10 repelling beads joined by 11 springs

Classical beads a to j move in three dimensions. Each of the springs ab, bc, bg, bi, cd, de, ef, eg, ei, gh, ij has the energy r²/2, and each of the 45 pairs of beads adds 1/r³, r being their distance. Springs can cross. Enclose the lowest energy E₀.

Bounds are rounded outwards (lower ones down, upper ones up), the best c down, and energies in other dimensions up. Gaps come from the printed bounds.

For any w > 0, 1/r³ ≥ m(w) − wr²/2 with m = (5/2)(w/3)^(3/5), and equality at w = 3/r⁵. Giving each pair a weight w leaves Σ m(w) plus a quadratic form in the positions, with the matrix Ω = L − L(w), where L is the springs' graph Laplacian and L(w) that of the weights. So Ω ⪰ 0 proves E₀ ≥ Σ m(w).

Equal weights. The degrees are 1, 4, 2, 2, 4, 1, 3, 1, 3, 1, and det(λ − L) = λ(λ − 1)(λ² − 4λ + 2)(λ³ − 8λ² + 17λ − 8)(λ³ − 9λ² + 20λ − 10). Its lowest nonzero root, 0.58579, must cover the eigenvalue 10w of L(w), so w = 0.05857 (rounded down) and E₀ ≥ 10.60.

Paths. There are 11, 18, 14, 2 pairs at graph distances D = 1, 2, 3, 4. Try w = c/D⁵. By Cauchy–Schwarz a pair's r² is at most D times the sum of r² along a shortest path, so it loads each spring there by c/D⁴, shared equally among such paths. The loads, divided by c, are
bg bi eg ei: 1 + 4/16 + 4/81 + 1/256 = 1.3033
bc de: 1 + 4/16 + 3/81 = 1.287
ab ef: 1 + 3/16 + 4/81 + 1/256 = 1.2408
gh ij: 1 + 2/16 + 5/81 + 1/256 = 1.1906
cd: 1 + 2/16 + 2/81 = 1.1497
Loads up to 1 keep Ω ⪰ 0, so c ≈ 0.7673. The unrounded c gives m ≈ 1.1032, 0.1379, 0.0409, 0.0172 and E₀ ≥ 15.22. Testing Ω directly allows c = 0.8391, for 16.06.

Free weights. E is convex in the Gram matrix of the beads, so its minimum in 9 dimensions is easy to find, and its unrounded distances give the best w, here rounded down.
pairs | D | r | w | m
ab ef | 1 | 1.327 | 0.729 | 1.06980
bc de | 1 | 1.365 | 0.633 | 0.98290
bg bi eg ei | 1 | 1.380 | 0.599 | 0.95087
cd | 1 | 1.302 | 0.8 | 1.13115
gh ij | 1 | 1.306 | 0.789 | 1.12179
ac df | 2 | 2.233 | 0.054 | 0.22444
ag ai fg fi | 2 | 2.410 | 0.0368 | 0.17831
bd ce | 2 | 2.061 | 0.0806 | 0.28541
be | 2 | 1.831 | 0.145 | 0.40596
bh bj eh ej | 2 | 2.512 | 0.03 | 0.15774
cg ci dg di | 2 | 2.136 | 0.0674 | 0.25637
gi | 2 | 1.832 | 0.145 | 0.40596
ad cf | 3 | 3.281 | 0.00789 | 0.07078
ae bf | 3 | 3.144 | 0.00976 | 0.08042
ah aj fh fj | 3 | 3.147 | 0.00971 | 0.08017
ch cj dh dj | 3 | 3.256 | 0.00819 | 0.07238
gj hi | 3 | 3.048 | 0.0114 | 0.08827
af | 4 | 4.436 | 0.00174 | 0.02858
hj | 4 | 4.141 | 0.00246 | 0.03517
Ω has the diagonal 0.105, 1.145, 0.273, 0.273, 1.145, 0.105, 0.648, 0.101, 0.648, 0.101, and exact elimination finds only the positive pivots 0.105, 0.442, 0.129, 0.07, 0.216, 0.002, 0.253, 0.0007, 0.002. So E₀ ≥ 16.6378. Weights of 14 digits (0.01 s) give 16.645226, and with the best of 150 descents in 3D,
16.645226 ≤ E₀ ≤ 16.645227.

Relative to the upper bound, the gap is 36% with equal weights, 8.6% with paths, 3.5% with the best c and under 0.0001% with free weights. The relaxed optimum spans 3 dimensions (numerically), with Σx² = 12.4, 10.2, 6.45 along its principal axes. The best energies found in 1D (39.2044) and in 2D (18.1517) obey the same bound.